The low levels of HeH₂³⁺ as a bent triatomic

Nuclei 1–3, of charges 2, 1, 1, are fixed in the xy plane with R₁₂ = 1.2, R₂₃ = 1.2 and an angle of 120° at 2, which the x axis bisects. An electron in ℝ³, at distances r₁, r₂, r₃ from them, has H = −½Δ − 2/r₁ − 1/r₂ − 1/r₃ in atomic units. Which levels lie below −0.98, and in what order?

Bounds are rounded outwards (lower ones down, upper ones up). Gaps come from the printed bounds.

The point group is Cs, and no two sites are equivalent. Its 2 symmetry sectors are named here by a function that belongs to each, about the centroid, (s) being the invariant one. The second level of (s) is called 2(s). One s orbital on each of the 3 sites spans 3×(s), and the 9 p orbitals span 6×(s) and 3×(z).

The table gives the distances Rᵢⱼ and, from their unrounded values, the potential of the other charges Zⱼ and ⟨H⟩ (rounded up) in each nucleus's own 1s orbital.
site | to 1 | to 2 | to 3 | Σ Zⱼ/Rᵢⱼ | 1s energy
1 | 0 | 1.2 | 2.08 | 1.31 | −3.29
2 | 1.2 | 0 | 1.2 | 2.50 | −2.50
3 | 2.08 | 1.2 | 0 | 1.80 | −2.08

By Birman–Schwinger, the levels below −(1.4)²/2 are as many as the eigenvalues above 1.4 of Σ ZᵢPᵢₙ/n, where Zᵢ is site i's charge and Pᵢₙ projects on its shell n of Sturmians (hydrogen orbitals with exponent 1.4) in the inner product of −½Δ + 0.98. Past shell N, replacing 1/n by 0 can only lower that count, and by 1/(N+1) only raise it. The larger count is finite once 4/(N+1) < 1.4, from N = 2 on. Interval arithmetic gives these numbers of levels in each sector, and of states in all:
N | (s) | (z) | states | time
2 | 3–8 | 1–2 | 4–10 | 30 ms
3 | 4–6 | 1 | 5–7 | 30 ms
4 | 4–5 | 1 | 5–6 | 30 ms
6 | 5 | 1 | 6 | 70 ms
So exactly 6 states, not counting spin, lie below −0.98.

Moving the exponent from 1.4 until a count changes encloses each level E.
level | N=4 (0.2 s) | N=8 (0.8 s) | N=12 (9.4 s) | functions | last gap/(−E)
1(s) | [−3.49, −3.29] | [−3.429, −3.392] | [−3.420, −3.406] | 1092 | 0.4%
2(s) | [−2.30, −2.13] | [−2.251, −2.224] | [−2.2445, −2.2351] | 1092 | 0.4%
3(s) | [−1.592, −1.525] | [−1.5736, −1.5668] | [−1.5721, −1.5700] | 1092 | 0.1%
4(s) | [−1.267, −1.189] | [−1.2447, −1.2361] | [−1.2427, −1.2399] | 1092 | 0.2%
5(s) | [−1.16, −0.96] | [−1.086, −1.054] | [−1.078, −1.066] | 1092 | 1%
1(z) | [−1.478, −1.443] | [−1.4712, −1.4687] | [−1.47068, −1.47013] | 858 | 0.04%
Of 5 pairs of levels in different sectors, these columns order 5, 5 and 5. N = 12 proves 1(s) < 2(s) < 3(s) < 1(z) < 4(s) < 5(s).

The first excitation, to 2(s), costs between 1.16 and 1.19.

With all lengths times 2, N = 12 gives 1(s) in [−2.689, −2.634], 2(s) in [−1.7101, −1.7004], 3(s) in [−1.298, −1.286], 1(z) in [−1.1205, −1.1183], 4(s) in [−1.0971, −1.0906] and 5(s) in [−0.961, −0.941]. So these levels have the same order at both sizes.